Stretching zero-point energy of HgF₂

Consider the 2 bonds of HgF₂, leaving out all other motion: 1 and 2 are Hg–F (1.932 Å, a = 1.77 Å⁻¹). With Δrᵢ a bond's extension and aᵢ its Morse parameter, let xᵢ = aᵢΔrᵢ ∈ ℝ, pᵢ = −i∂/∂xᵢ and yᵢ = 1 − exp(−xᵢ). Wilson's kinetic matrix and B3LYP/def2-TZVPP force constants, rounded and without couplings under 0.4%, give symmetric matrices g and f. In cm⁻¹, H = p·gp + y·fy, with

p·gp = 3.04(p₁² + p₂²) − 0.52p₁p₂,
y·fy = 30000(y₁² + y₂²) − 2300y₁y₂.

Bound its lowest eigenvalue E. All claims are about this model, not about experiment.

Bounds, including any figure marked "at least" or "at most", are rounded outwards (lower ones down, upper ones up); within lower bounds, ε and d·η/2 are rounded up, and the bonds' energies down, while the full N is shrunk slightly. The percentages below come from the printed numbers.

Uncoupled, each bond would be a Morse oscillator with energy √(gᵢᵢfᵢᵢ) − gᵢᵢ/4, in all 2·301.2334 = 602.4668. Since |2gᵢⱼpᵢpⱼ| ≤ ε(gᵢᵢpᵢ² + gⱼⱼpⱼ²) for ε = |gᵢⱼ|/√(gᵢᵢgⱼⱼ), and likewise for f, paying for the cross terms leaves the shares (0.914, 0.914) of the gᵢᵢ and (0.961, 0.961) of the fᵢᵢ. So E ≥ 2·282.33 = 564.66, and with one quantum in bond 1 the next level is at least 1125.16.

Completing a square with any vector field F(x) gives p·gp ≥ div F − F·g⁻¹F. Take F = N(y − η) for a matrix N with diagonal d, so that div F = Σdᵢ(1 − yᵢ), and put η = f⁻¹d/2. What remains is a quadratic form, and

E ≥ tr N − d·η/2 whenever f − Nᵀg⁻¹N ⪰ 0.

For N = diag(283.2, 283.2) that matrix has the pivots 3420, 0.547, and E ≥ 566.4 − 1.39. The choice N = √(gf) makes the matrix vanish. Its trace is half the sum of the harmonic frequencies 566.4, 641.2, which before their rounding is at least 603.81793. It has d = (301.91, 301.91) and η = (0.00523, 0.00523), whose unrounded values give d·η/2 ≤ 1.57971. A rounded version that passes the test exactly is N = [301.9, −18.71; −18.71, 301.9], which gives 602.220.

From above, take the product of exp(−bᵢ(1 − mᵢ)xᵢ + bᵢyᵢ), with b = (99.34, 99.34) and means ⟨y⟩ = m = (0.00523, 0.00523). Its energy is 300.414 (kinetic) + 300.414 (variances) + 1.578 (m·fm). Ritz's method multiplies it by polynomials in y. Each distance below is to the best opposite bound, 602.238512 or 602.238513, relative to the anharmonic correction 1.57971.

method | bound | distance | time
N diagonal | ≥ 565.01 | 2360% | 20 ms
N full (4 entries) | ≥ 602.23822 | 0.019% | 2 ms
degree 0 (1 function) | ≤ 602.41 | 11% | 10 ms
degree 2 (6 functions) | ≤ 602.23911 | 0.038% | 10 ms
degree 4 (15 functions) | ≤ 602.238514 | 0.00013% | 10 ms
degree 6 (28 functions) | ≤ 602.238513 | 6.3×10⁻⁵% | 20 ms

Temple's inequality, with the variance 8.130×10⁻⁷ at degree 6 and the next level's bound 1125.16, gives E ≥ 602.238512. That beats the full N. So 602.238512 ≤ E ≤ 602.238513 for HgF₂, and the uncoupled value is too high by at least 0.22.

Relative to the diagonal, bonds 1 and 2 are coupled by −0.086 in g and −0.038 in f, and their y's have correlation −0.024 in the Ritz state. Ignoring it costs at most 38 from below (N diagonal) and at most 0.18 from above (a product).

Gaps and ratios use the printed bounds unless stated. Intermediate decimals and uncertified values are each rounded from full precision. The final lower bound is from Temple's inequality. The rounded N that is printed proves less.